Three-index inequalities that P, Q and G leave violated

Example 1: ethenethiol, in the valence orbitals of 6-31G

Ethenethiol (C₂H₄S, SMILES C=CS, with its heavy atoms numbered from the left). Its nuclei are fixed at these points, in Å:
C1 0.272 −1.646 0
C2 −0.51 −0.58 0
S 0.03 1.087 0
H4 1.346 −1.57 0
H5 −0.145 −2.637 0
H6 −1.587 −0.642 0
H7 1.336 0.82 0
We keep 18 electrons in 16 localized RHF/6-31G valence orbitals, freeze 14 core electrons and leave out everything beyond the span of the intrinsic atomic orbitals (built on a minimal ANO-RCC basis). Filled in Hartree–Fock: 1 = σ(C1–C2), 2 = π(C1–C2), 3 = σ(C1–H4), 4 = σ(C1–H5), 5 = σ(C2–S), 6 = σ(C2–H6), 7 = sp(S), 8 = p(S), 9 = σ(S–H7). Empty: 10 = σ*(C1–C2), 11 = π*(C1–C2), 12 = σ*(C1–H4), 13 = σ*(C1–H5), 14 = σ*(C2–S), 15 = σ*(C2–H6), 16 = σ*(S–H7).

H is the Hamiltonian in these orbitals, defined by its integrals rounded to doubles, and E₀ is its lowest singlet energy, in this finite basis and not the continuum. Energies are in millihartree, measured from the Hartree–Fock energy, rounded to −475.47183 hartree. Hartree–Fock means the solution that our iterations reach, which need not be the lowest. Bounds are proved, rounding errors included, and other numbers are only computed. The bounds are rounded outwards, and the windows between them come from the printed numbers. A solve can stop short of its optimum, usually by under 0.1 millihartree, so two solves of the same program can differ slightly.

A lower bound L comes from a semidefinite program that writes H − L as a sum of squares, plus terms that vanish at this electron number and spin. The P, Q and G conditions supply the squares O†O in which O is a sum of terms a_p a_q (P), of terms a†_p a†_q (Q), or of terms a†_p a_q and a constant (G). The T2′ condition supplies (C + u)†(C + u) + (C + v)(C + v)†, whose three-body parts cancel. Here C is a sum of cubic terms a†_p a_q a_r, and u and v are sums of single annihilators. The T1 condition supplies C†C + CC† with C a sum of terms a_p a_q a_r. For a singlet, T1 and T2′ each split by the spin of C, into a doublet and a quartet part. The quartet part of T2′ has no u or v, so it is plain T2. The dual program minimizes the energy over one- and two-electron density matrices that give the vanishing terms a zero mean and no allowed square a negative one. No real state need have these relaxed density matrices. A square's mean is a quadratic form in its coefficients, so each condition says that this form's matrix has no negative eigenvalue. To write it, we normal-order the terms with respect to Hartree–Fock, and count distinct products of spin-orbital operators as orthonormal.

An upper bound comes from a trial state, for which we try two or more choices of orbitals and starting point, suggested by a rough solve with the whole T2′ doublet, and keep the most promising. Apart from the bound, we compute the state's second-order perturbation correction, from a random sample of its terms if there are too many to sum.

A selected-CI trial state of about 500,000 determinants in localized orbitals gives E₀ ≤ −170.8, and second-order perturbation theory would lower its energy by 0.04. P, Q and G give E₀ ≥ −220.3, so the window between the bounds is 49.5 wide.

We show by hand that no state has the relaxed density matrices of P, Q and G. Any C that is cubic in creators and annihilators has {C†, C} = C†C + CC† ≥ 0, and this anticommutator is at most a two-electron operator. To find short C that violate it, we take the terms that weigh most in the lowest eigenvectors of the T1 and T2 matrices, up to 900 for each spin and symmetry, and run a beam search over sums of up to four of them. Here are a few, picked for both violation and variety, with their coefficients rounded to integers. Spin orbitals are written as an orbital's number and a spin, n is a†a, and means are in thousandths. Everything is real, so ⟨{B†, A}⟩ = ⟨{A†, B}⟩.

Inequality 1 is of type T1, on 6 = σ(C2–H6), 11 = π*(C1–C2) and 15 = σ*(C2–H6).
Let C = a15↑ a11↑ a6↓.
{C†, C} = 1 − n11↑ − n15↑ − n6↓ + n11↑ n15↑ + n6↓ n11↑ + n6↓ n15↑
operator | trial state | relaxed
n11↑ | 42.07 | 51.77
n15↑ | 10.96 | 15.06
n6↓ | 988.64 | 984.87
n11↑ n15↑ | 0.54 | 6.22
n6↓ n11↑ | 40.79 | 43.53
n6↓ n15↑ | 2.39 | 1.24
At the relaxed density matrices:
⟨{C†, C}⟩ = 1000 − 51.77 − 15.06 − 984.87 + 6.22 + 43.53 + 1.24 = −0.71
That is negative, where the trial state gives 2.05. Imposing T1 on this triple of orbitals, with every choice of spins, raises the lower bound by 0.01.

Inequality 2 is of type T2, on 2 = π(C1–C2), 3 = σ(C1–H4), 11 = π*(C1–C2) and 12 = σ*(C1–H4).
Let A = a†3↓ a12↑ a3↑ and B = a†2↓ a11↑ a3↑.
{A†, A} = n3↓ + n3↑ n12↑ − n3↑ n3↓ − n3↓ n12↑
{B†, B} = n2↓ + n3↑ n11↑ − n2↓ n3↑ − n2↓ n11↑
{A†, B} = −a†12↑ a†2↓ a3↓ a11↑
operator | trial state | relaxed
n3↓ | 988.98 | 985.36
n3↑ n12↑ | 1.43 | 0.59
n3↑ n3↓ | 986.13 | 984.59
n3↓ n12↑ | 2.22 | 1.10
a†12↑ a†2↓ a3↓ a11↑ | −5.28 | −8.23
n2↓ | 961.10 | 953.16
n3↑ n11↑ | 40.84 | 44.71
n2↓ n3↑ | 951.42 | 944.72
n2↓ n11↑ | 10.13 | 13.96
At the relaxed density matrices:
⟨{A†, A}⟩ = 985.36 + 0.59 − 984.59 − 1.10 = 0.26
⟨{B†, B}⟩ = 953.16 + 44.71 − 944.72 − 13.96 = 39.19
⟨{A†, B}⟩ = 8.23
Take C = 4A − B. Then ⟨{C†, C}⟩ = 16·0.26 + 39.19 − 8·8.23 = −22.49.
That is negative, where the trial state gives 31.11. Imposing T2′ on these triples of orbitals, with every choice of spins and any u and v, raises the lower bound by 0.18.

Inequality 3 is of type T2, on 2 = π(C1–C2), 3 = σ(C1–H4), 11 = π*(C1–C2) and 12 = σ*(C1–H4).
Let A = a†3↓ a11↓ a3↑ and B = a†3↓ a12↓ a2↑.
{A†, A} = n3↓ − n3↑ n3↓ + n3↑ n11↓ − n3↓ n11↓
{B†, B} = n3↓ − n2↑ n3↓ + n2↑ n12↓ − n3↓ n12↓
{A†, B} = a†3↑ a†11↓ a12↓ a2↑
operator | trial state | relaxed
n3↓ | 988.98 | 985.36
n3↑ n3↓ | 986.13 | 984.59
n3↑ n11↓ | 40.82 | 43.92
n3↓ n11↓ | 40.84 | 44.71
a†3↑ a†11↓ a12↓ a2↑ | −5.28 | −8.23
n2↑ n3↓ | 951.42 | 944.72
n2↑ n12↓ | 9.75 | 8.68
n3↓ n12↓ | 1.43 | 0.59
At the relaxed density matrices:
⟨{A†, A}⟩ = 985.36 − 984.59 + 43.92 − 44.71 = −0.02
⟨{B†, B}⟩ = 985.36 − 944.72 + 8.68 − 0.59 = 48.73
⟨{A†, B}⟩ = −8.23
Take C = 5A + B. Then ⟨{C†, C}⟩ = −25·0.02 + 48.73 − 10·8.23 = −34.07.
That is negative, where the trial state gives 63.83. Imposing T2′ on these triples of orbitals, with every choice of spins and any u and v, raises the lower bound by 0.06.

Inequality 4 is of type T1, on 2 = π(C1–C2), 6 = σ(C2–H6), 8 = p(S), 11 = π*(C1–C2), 12 = σ*(C1–H4), 14 = σ*(C2–S) and 15 = σ*(C2–H6).
Let A = a15↑ a11↑ a6↑, B = a15↑ a14↑ a8↑ and D = a15↑ a12↑ a2↑.
{A†, A} = 1 − n6↑ − n11↑ − n15↑ + n6↑ n11↑ + n6↑ n15↑ + n11↑ n15↑
{B†, B} = 1 − n8↑ − n14↑ − n15↑ + n8↑ n14↑ + n8↑ n15↑ + n14↑ n15↑
{D†, D} = 1 − n2↑ − n12↑ − n15↑ + n2↑ n12↑ + n2↑ n15↑ + n12↑ n15↑
{A†, B} = a†6↑ a†11↑ a14↑ a8↑
{A†, D} = a†6↑ a†11↑ a12↑ a2↑
{B†, D} = a†8↑ a†14↑ a12↑ a2↑
operator | trial state | relaxed
n6↑ | 988.64 | 984.87
n11↑ | 42.07 | 51.77
n15↑ | 10.96 | 15.06
n6↑ n11↑ | 40.79 | 44.32
n6↑ n15↑ | 1.50 | 0.67
n11↑ n15↑ | 0.54 | 6.22
a†6↑ a†11↑ a14↑ a8↑ | −0.45 | −1.77
a†6↑ a†11↑ a12↑ a2↑ | 1.28 | 4.34
n8↑ | 996.82 | 992.48
n14↑ | 16.10 | 21.67
n8↑ n14↑ | 15.17 | 18.57
n8↑ n15↑ | 10.91 | 13.72
n14↑ n15↑ | 0.35 | 5.83
a†8↑ a†14↑ a12↑ a2↑ | −0.03 | 0.39
n2↑ | 961.10 | 953.16
n12↑ | 10.72 | 14.60
n2↑ n12↑ | 9.81 | 8.64
n2↑ n15↑ | 10.01 | 9.38
n12↑ n15↑ | 0.15 | 4.83
At the relaxed density matrices:
⟨{A†, A}⟩ = 1000 − 984.87 − 51.77 − 15.06 + 44.32 + 0.67 + 6.22 = −0.49
⟨{B†, B}⟩ = 1000 − 992.48 − 21.67 − 15.06 + 18.57 + 13.72 + 5.83 = 8.91
⟨{D†, D}⟩ = 1000 − 953.16 − 14.60 − 15.06 + 8.64 + 9.38 + 4.83 = 40.03
⟨{A†, B}⟩ = −1.77
⟨{A†, D}⟩ = 4.34
⟨{B†, D}⟩ = 0.39
Take C = 6A + B − D. Then ⟨{C†, C}⟩ = −36·0.49 + 8.91 + 40.03 − 12·1.77 − 12·4.34 − 2·0.39 = −42.80.
That is negative, where the trial state gives 60.80. Imposing T1 on these triples of orbitals, with every choice of spins, raises the lower bound by 0.04.

Inequality 5 is of type T1, on 2 = π(C1–C2), 6 = σ(C2–H6), 10 = σ*(C1–C2), 11 = π*(C1–C2) and 15 = σ*(C2–H6).
Let A = a15↑ a6↑ a11↓, B = a15↑ a2↑ a15↓ and D = a15↑ a10↑ a2↓.
{A†, A} = 1 − n6↑ − n15↑ − n11↓ + n6↑ n15↑ + n6↑ n11↓ + n11↓ n15↑
{B†, B} = 1 − n2↑ − n15↑ − n15↓ + n2↑ n15↑ + n2↑ n15↓ + n15↑ n15↓
{D†, D} = 1 − n10↑ − n15↑ − n2↓ + n10↑ n15↑ + n2↓ n10↑ + n2↓ n15↑
{A†, B} = a†6↑ a†11↓ a15↓ a2↑
{A†, D} = a†6↑ a†11↓ a2↓ a10↑
{B†, D} = a†2↑ a†15↓ a2↓ a10↑
operator | trial state | relaxed
n6↑ | 988.64 | 984.87
n15↑ | 10.96 | 15.06
n11↓ | 42.07 | 51.77
n6↑ n15↑ | 1.50 | 0.67
n6↑ n11↓ | 40.79 | 43.53
n11↓ n15↑ | 1.41 | 7.27
a†6↑ a†11↓ a15↓ a2↑ | 5.31 | 8.38
a†6↑ a†11↓ a2↓ a10↑ | −1.86 | −3.99
n2↑ | 961.10 | 953.16
n15↓ | 10.96 | 15.06
n2↑ n15↑ | 10.01 | 9.38
n2↑ n15↓ | 9.97 | 9.89
n15↑ n15↓ | 8.14 | 13.55
a†2↑ a†15↓ a2↓ a10↑ | −0.05 | −0.44
n10↑ | 10.03 | 13.98
n2↓ | 961.10 | 953.16
n10↑ n15↑ | 0.21 | 5.37
n2↓ n10↑ | 6.69 | 6.86
n2↓ n15↑ | 9.97 | 9.89
At the relaxed density matrices:
⟨{A†, A}⟩ = 1000 − 984.87 − 15.06 − 51.77 + 0.67 + 43.53 + 7.27 = −0.23
⟨{B†, B}⟩ = 1000 − 953.16 − 15.06 − 15.06 + 9.38 + 9.89 + 13.55 = 49.54
⟨{D†, D}⟩ = 1000 − 13.98 − 15.06 − 953.16 + 5.37 + 6.86 + 9.89 = 39.92
⟨{A†, B}⟩ = 8.38
⟨{A†, D}⟩ = −3.99
⟨{B†, D}⟩ = −0.44
Take C = 6A − B + D. Then ⟨{C†, C}⟩ = −36·0.23 + 49.54 + 39.92 − 12·8.38 − 12·3.99 + 2·0.44 = −66.38.
That is negative, where the trial state gives 67.02. Imposing T1 on these triples of orbitals, with every choice of spins, raises the lower bound by 0.08.

Inequality 6 is of type T2, on 2 = π(C1–C2), 3 = σ(C1–H4), 4 = σ(C1–H5), 10 = σ*(C1–C2), 11 = π*(C1–C2) and 13 = σ*(C1–H5).
Let A = a†4↓ a13↑ a4↑, B = a†3↓ a13↑ a4↑, D = a†2↓ a11↑ a4↑ and F = a†10↓ a4↑ a3↑.
{A†, A} = n4↓ + n4↑ n13↑ − n4↑ n4↓ − n4↓ n13↑
{B†, B} = n3↓ + n4↑ n13↑ − n3↓ n4↑ − n3↓ n13↑
{D†, D} = n2↓ + n4↑ n11↑ − n2↓ n4↑ − n2↓ n11↑
{F†, F} = n10↓ + n3↑ n4↑ − n3↑ n10↓ − n4↑ n10↓
{A†, B} = a†3↓ a4↓ − n4↑ a†3↓ a4↓ − n13↑ a†3↓ a4↓
{A†, D} = −a†13↑ a†2↓ a4↓ a11↑
{A†, F} = a†13↑ a†10↓ a4↓ a3↑
{B†, D} = −a†13↑ a†2↓ a3↓ a11↑
{B†, F} = a†13↑ a†10↓ a3↓ a3↑
{D†, F} = a†11↑ a†10↓ a2↓ a3↑
operator | trial state | relaxed
n4↓ | 988.93 | 985.29
n4↑ n13↑ | 1.40 | 0.64
n4↑ n4↓ | 986.09 | 984.50
n4↓ n13↑ | 2.04 | 1.00
a†3↓ a4↓ | 0.72 | −0.06
n4↑ a†3↓ a4↓ | 0.23 | 0.24
n13↑ a†3↓ a4↓ | 0.49 | −0.04
a†13↑ a†2↓ a4↓ a11↑ | −5.32 | −8.33
a†13↑ a†10↓ a4↓ a3↑ | 4.15 | 16.58
n3↓ | 988.98 | 985.36
n3↓ n4↑ | 978.67 | 976.14
n3↓ n13↑ | 9.99 | 9.11
a†13↑ a†2↓ a3↓ a11↑ | −0.77 | −2.14
a†13↑ a†10↓ a3↓ a3↑ | 5.19 | 28.05
n2↓ | 961.10 | 953.16
n4↑ n11↑ | 40.81 | 44.62
n2↓ n4↑ | 951.42 | 944.50
n2↓ n11↑ | 10.13 | 13.96
a†11↑ a†10↓ a2↓ a3↑ | −2.85 | −8.19
n10↓ | 10.03 | 13.98
n3↑ n4↑ | 978.16 | 976.02
n3↑ n10↓ | 9.52 | 8.74
n4↑ n10↓ | 9.50 | 8.69
At the relaxed density matrices:
⟨{A†, A}⟩ = 985.29 + 0.64 − 984.50 − 1.00 = 0.43
⟨{B†, B}⟩ = 985.36 + 0.64 − 976.14 − 9.11 = 0.75
⟨{D†, D}⟩ = 953.16 + 44.62 − 944.50 − 13.96 = 39.32
⟨{F†, F}⟩ = 13.98 + 976.02 − 8.74 − 8.69 = 972.57
⟨{A†, B}⟩ = −0.06 − 0.24 + 0.04 = −0.26
⟨{A†, D}⟩ = 8.33
⟨{A†, F}⟩ = 16.58
⟨{B†, D}⟩ = 2.14
⟨{B†, F}⟩ = 28.05
⟨{D†, F}⟩ = −8.19
Take C = 20A + 12B − 5D − F. Then ⟨{C†, C}⟩ = 400·0.43 + 144·0.75 + 25·39.32 + 972.57 − 480·0.26 − 200·8.33 − 40·16.58 − 120·2.14 − 24·28.05 − 10·8.19 = −1230.33.
That is negative, where the trial state gives 1630.39. Imposing T2′ on these triples of orbitals, with every choice of spins and any u and v, raises the lower bound by 0.39.

Now we try longer operators. For each condition below we find the lowest eigenvector of its whole matrix at the relaxed density matrices of P, Q and G. We rank its cubic terms by their squared coefficient times their diagonal element's height above that eigenvalue. We take the highest, with every choice of spins on the same orbitals, and impose the condition on those alone, with any u and v for T2′. The eigenvalues are those of that smaller matrix, in thousandths. A negative eigenvalue is a violation, and any above −0.05 is shown as 0.

T2 quartet:
cubic terms | lowest eigenvalue | fifth | E₀ ≥ | gain
10 | −1.7 | 0 | −220.2 | 0.1
30 | −5.3 | −0.3 | −219.5 | 0.8
100 | −9.0 | −2.6 | −217.2 | 3.1
300 | −10.3 | −4.3 | −212.9 | 7.4
1920 (all) | −10.6 | −9.3 | −195.0 | 25.3

T2′ doublet:
cubic terms | lowest eigenvalue | fifth | E₀ ≥ | gain
13 | −3.8 | 0 | −219.9 | 0.4
50 | −12.9 | −0.9 | −215.9 | 4.4
155 | −20.8 | −6.7 | −206.2 | 14.1
435 | −25.2 | −13.3 | −196.2 | 24.1
1381 | −27.8 | −19.3 | −180.8 | 39.5
4096 (all) | −28.2 | −25.7 | −172.1 | 48.2

Example 2: the molecule C₂H₃NOS (SMILES SC1C=NO1) with its C2–H7 bond stretched to 1.50 Å, in the valence orbitals of 6-31G

The definitions and methods carry over from above, with every symbol now referring to this example.

The molecule C₂H₃NOS (SMILES SC1C=NO1, with its heavy atoms numbered from the left), with its C2–H7 bond stretched from 1.09 to 1.50 Å. Its nuclei are fixed at these points, in Å:
S −0.106 −0.036 1.636
C2 0.566 −0.003 −0.037
C3 0.049 −0.947 −1.065
N −0.398 0.017 −1.79
O 0.011 1.015 −0.895
H6 −1.385 −0.076 1.263
H7 2.056 0.117 0.09
H8 0.026 −2.004 −1.222
We keep 28 electrons in 23 localized RHF/6-31G valence orbitals, freeze 18 core electrons and leave out everything beyond the span of the intrinsic atomic orbitals (built on a minimal ANO-RCC basis). Filled in Hartree–Fock: 1 = sp(S), 2 = p(S), 3 = σ(S–C2), 4 = σ(S–H6), 5 = σ(C2–C3), 6 = σ(C2–O), 7 = σ(C2–H7), 8 = σ(C3–N), 9 = π(C3–N), 10 = σ(C3–H8), 11 = sp(N), 12 = σ(N–O), 13 = sp(O), 14 = p(O). Empty: 15 = σ*(S–C2), 16 = σ*(S–H6), 17 = σ*(C2–C3), 18 = σ*(C2–O), 19 = σ*(C2–H7), 20 = σ*(C3–N), 21 = π*(C3–N), 22 = σ*(C3–H8), 23 = σ*(N–O).

Energies are in millihartree, measured from the Hartree–Fock energy, rounded to −603.95385 hartree.

A selected-CI trial state of about 1 million determinants in localized orbitals gives E₀ ≤ −303.5, and second-order perturbation theory would lower its energy by 1.6. P, Q and G give E₀ ≥ −405.1, so the window between the bounds is 101.6 wide.

Inequality 1 is of type T1, on 7 = σ(C2–H7), 19 = σ*(C2–H7) and 21 = π*(C3–N).
Let C = a21↑ a19↑ a7↑.
{C†, C} = 1 − n7↑ − n19↑ − n21↑ + n7↑ n19↑ + n7↑ n21↑ + n19↑ n21↑
operator | trial state | relaxed
n7↑ | 967.34 | 959.44
n19↑ | 34.23 | 47.54
n21↑ | 50.71 | 75.66
n7↑ n19↑ | 4.61 | 8.35
n7↑ n21↑ | 48.07 | 61.18
n19↑ n21↑ | 1.72 | 11.91
At the relaxed density matrices:
⟨{C†, C}⟩ = 1000 − 959.44 − 47.54 − 75.66 + 8.35 + 61.18 + 11.91 = −1.20
That is negative, where the trial state gives 2.12. Imposing T1 on this triple of orbitals, with every choice of spins, raises the lower bound by less than 0.01.

Inequality 2 is of type T1, on 10 = σ(C3–H8), 21 = π*(C3–N) and 22 = σ*(C3–H8).
Let C = a22↑ a21↑ a10↓.
{C†, C} = 1 − n21↑ − n22↑ − n10↓ + n21↑ n22↑ + n10↓ n21↑ + n10↓ n22↑
operator | trial state | relaxed
n21↑ | 50.71 | 75.66
n22↑ | 10.61 | 16.88
n10↓ | 989.14 | 983.42
n21↑ n22↑ | 0.58 | 7.49
n10↓ n21↑ | 49.38 | 65.81
n10↓ n22↑ | 2.58 | 1.81
At the relaxed density matrices:
⟨{C†, C}⟩ = 1000 − 75.66 − 16.88 − 983.42 + 7.49 + 65.81 + 1.81 = −0.85
That is negative, where the trial state gives 2.08. Imposing T1 on this triple of orbitals, with every choice of spins, raises the lower bound by 0.01.

Inequality 3 is of type T1, on 10 = σ(C3–H8), 21 = π*(C3–N) and 22 = σ*(C3–H8).
Let C = a22↑ a21↑ a10↑.
{C†, C} = 1 − n10↑ − n21↑ − n22↑ + n10↑ n21↑ + n10↑ n22↑ + n21↑ n22↑
operator | trial state | relaxed
n10↑ | 989.14 | 983.42
n21↑ | 50.71 | 75.66
n22↑ | 10.61 | 16.88
n10↑ n21↑ | 49.21 | 66.07
n10↑ n22↑ | 1.94 | 1.47
n21↑ n22↑ | 0.58 | 7.49
At the relaxed density matrices:
⟨{C†, C}⟩ = 1000 − 983.42 − 75.66 − 16.88 + 66.07 + 1.47 + 7.49 = −0.93
That is negative, where the trial state gives 1.27. Imposing T1 on this triple of orbitals, with every choice of spins, raises the lower bound by 0.01.

Inequality 4 is of type T2, on 9 = π(C3–N), 10 = σ(C3–H8), 21 = π*(C3–N) and 22 = σ*(C3–H8).
Let A = a†10↓ a22↑ a10↑ and B = a†9↓ a21↑ a10↑.
{A†, A} = n10↓ + n10↑ n22↑ − n10↑ n10↓ − n10↓ n22↑
{B†, B} = n9↓ + n10↑ n21↑ − n9↓ n10↑ − n9↓ n21↑
{A†, B} = −a†22↑ a†9↓ a10↓ a21↑
operator | trial state | relaxed
n10↓ | 989.14 | 983.42
n10↑ n22↑ | 1.94 | 1.47
n10↑ n10↓ | 986.06 | 982.52
n10↓ n22↑ | 2.58 | 1.81
a†22↑ a†9↓ a10↓ a21↑ | −5.39 | −9.17
n9↓ | 956.51 | 945.40
n10↑ n21↑ | 49.21 | 66.07
n9↓ n10↑ | 946.99 | 935.89
n9↓ n21↑ | 17.19 | 31.80
At the relaxed density matrices:
⟨{A†, A}⟩ = 983.42 + 1.47 − 982.52 − 1.81 = 0.56
⟨{B†, B}⟩ = 945.40 + 66.07 − 935.89 − 31.80 = 43.78
⟨{A†, B}⟩ = 9.17
Take C = 4A − B. Then ⟨{C†, C}⟩ = 16·0.56 + 43.78 − 8·9.17 = −20.62.
That is negative, where the trial state gives 37.46. Imposing T2′ on these triples of orbitals, with every choice of spins and any u and v, raises the lower bound by 0.12.

Inequality 5 is of type T1, on 9 = π(C3–N), 10 = σ(C3–H8), 17 = σ*(C2–C3), 21 = π*(C3–N) and 22 = σ*(C3–H8).
Let A = a22↑ a10↑ a21↓, B = a21↑ a10↑ a17↓ and D = a22↑ a9↑ a22↓.
{A†, A} = 1 − n10↑ − n22↑ − n21↓ + n10↑ n22↑ + n10↑ n21↓ + n21↓ n22↑
{B†, B} = 1 − n10↑ − n21↑ − n17↓ + n10↑ n21↑ + n10↑ n17↓ + n17↓ n21↑
{D†, D} = 1 − n9↑ − n22↑ − n22↓ + n9↑ n22↑ + n9↑ n22↓ + n22↑ n22↓
{A†, B} = a†22↑ a†21↓ a17↓ a21↑
{A†, D} = a†10↑ a†21↓ a22↓ a9↑
{B†, D} = 0
operator | trial state | relaxed
n10↑ | 989.14 | 983.42
n22↑ | 10.61 | 16.88
n21↓ | 50.71 | 75.66
n10↑ n22↑ | 1.94 | 1.47
n10↑ n21↓ | 49.38 | 65.81
n21↓ n22↑ | 1.50 | 8.94
a†22↑ a†21↓ a17↓ a21↑ | −0.52 | −2.75
a†10↑ a†21↓ a22↓ a9↑ | −5.39 | −9.17
n21↑ | 50.71 | 75.66
n17↓ | 14.57 | 23.73
n10↑ n21↑ | 49.21 | 66.07
n10↑ n17↓ | 13.81 | 16.04
n17↓ n21↑ | 2.28 | 11.44
n9↑ | 956.51 | 945.40
n22↓ | 10.61 | 16.88
n9↑ n22↑ | 9.65 | 10.41
n9↑ n22↓ | 9.69 | 10.84
n22↑ n22↓ | 7.63 | 14.46
At the relaxed density matrices:
⟨{A†, A}⟩ = 1000 − 983.42 − 16.88 − 75.66 + 1.47 + 65.81 + 8.94 = 0.26
⟨{B†, B}⟩ = 1000 − 983.42 − 75.66 − 23.73 + 66.07 + 16.04 + 11.44 = 10.74
⟨{D†, D}⟩ = 1000 − 945.40 − 16.88 − 16.88 + 10.41 + 10.84 + 14.46 = 56.55
⟨{A†, B}⟩ = −2.75
⟨{A†, D}⟩ = −9.17
Take C = 5A + B + D. Then ⟨{C†, C}⟩ = 25·0.26 + 10.74 + 56.55 − 10·2.75 − 10·9.17 = −45.41.
That is negative, where the trial state gives 60.02. Imposing T1 on these triples of orbitals, with every choice of spins, raises the lower bound by 0.03.

Inequality 6 is of type T2, on 3 = σ(S–C2), 6 = σ(C2–O), 7 = σ(C2–H7), 18 = σ*(C2–O) and 19 = σ*(C2–H7).
Let A = a†6↑ a19↑ a7↑, B = a†3↑ a19↑ a7↑, D = a†3↓ a19↓ a7↑ and F = a†18↓ a19↓ a19↑.
{A†, A} = n6↑ − n6↑ n7↑ − n6↑ n19↑ + n7↑ n19↑
{B†, B} = n3↑ − n3↑ n7↑ − n3↑ n19↑ + n7↑ n19↑
{D†, D} = n3↓ − n3↓ n7↑ + n7↑ n19↓ − n3↓ n19↓
{F†, F} = n18↓ − n18↓ n19↑ + n19↑ n19↓ − n18↓ n19↓
{A†, B} = a†3↑ a6↑ − n7↑ a†3↑ a6↑ − n19↑ a†3↑ a6↑
{A†, D} = a†19↑ a†3↓ a19↓ a6↑
{A†, F} = −a†7↑ a†18↓ a19↓ a6↑
{B†, D} = a†19↑ a†3↓ a19↓ a3↑
{B†, F} = −a†7↑ a†18↓ a19↓ a3↑
{D†, F} = −a†7↑ a†18↓ a3↓ a19↑
operator | trial state | relaxed
n6↑ | 983.21 | 976.94
n6↑ n7↑ | 951.18 | 944.26
n6↑ n19↑ | 33.02 | 39.74
n7↑ n19↑ | 4.61 | 8.35
a†3↑ a6↑ | 1.47 | 1.45
n7↑ a†3↑ a6↑ | 1.41 | 1.61
n19↑ a†3↑ a6↑ | −0.10 | −1.30
a†19↑ a†3↓ a19↓ a6↑ | 0.10 | 0.70
a†7↑ a†18↓ a19↓ a6↑ | −3.98 | −7.17
n3↑ | 984.37 | 976.55
n3↑ n7↑ | 952.47 | 944.32
n3↑ n19↑ | 32.80 | 38.52
a†19↑ a†3↓ a19↓ a3↑ | −0.26 | −1.37
a†7↑ a†18↓ a19↓ a3↑ | 0.22 | 1.39
n3↓ | 984.37 | 976.55
n3↓ n7↑ | 953.64 | 945.59
n7↑ n19↓ | 6.15 | 9.50
n3↓ n19↓ | 32.80 | 38.52
a†7↑ a†18↓ a3↓ a19↑ | 0.02 | 0.78
n18↓ | 20.63 | 29.53
n18↓ n19↑ | 1.85 | 11.15
n19↑ n19↓ | 28.10 | 39.17
n18↓ n19↓ | 0.92 | 10.58
At the relaxed density matrices:
⟨{A†, A}⟩ = 976.94 − 944.26 − 39.74 + 8.35 = 1.29
⟨{B†, B}⟩ = 976.55 − 944.32 − 38.52 + 8.35 = 2.06
⟨{D†, D}⟩ = 976.55 − 945.59 + 9.50 − 38.52 = 1.94
⟨{F†, F}⟩ = 29.53 − 11.15 + 39.17 − 10.58 = 46.97
⟨{A†, B}⟩ = 1.45 − 1.61 + 1.30 = 1.14
⟨{A†, D}⟩ = 0.70
⟨{A†, F}⟩ = 7.17
⟨{B†, D}⟩ = −1.37
⟨{B†, F}⟩ = −1.39
⟨{D†, F}⟩ = −0.78
Take C = 4A − 3B − 2D − F. Then ⟨{C†, C}⟩ = 16·1.29 + 9·2.06 + 4·1.94 + 46.97 − 24·1.14 − 16·0.70 − 8·7.17 − 12·1.37 − 6·1.39 − 4·0.78 = −29.91.
That is negative, where the trial state gives 111.79. Imposing T2′ on these triples of orbitals, with every choice of spins and any u and v, raises the lower bound by 0.02.

Now we try longer operators.

T1 doublet:
cubic terms | lowest eigenvalue | fifth | E₀ ≥ | gain
17 | −2.7 | 0 | −405.0 | 0.1
46 | −6.6 | −1.7 | −404.6 | 0.5
155 | −11.5 | −6.1 | −402.5 | 2.6
442 | −14.4 | −9.4 | −398.9 | 6.2
1397 | −16.3 | −12.6 | −390.4 | 14.7
4048 (all) | −17.0 | −15.5 | −368.9 | 36.2

T2′ doublet:
cubic terms | lowest eigenvalue | fifth | E₀ ≥ | gain
15 | 0 | 0 | −405.1 | 0.0
52 | −8.0 | 0 | −404.5 | 0.6
172 | −23.3 | −2.8 | −401.4 | 3.7
490 | −33.4 | −9.3 | −394.1 | 11.0
1589 | −44.1 | −25.3 | −372.5 | 32.6
4420 | −50.2 | −36.5 | −335.2 | 69.9
12167 (all) | −52.4 | −46.5 | −309.6 | 95.5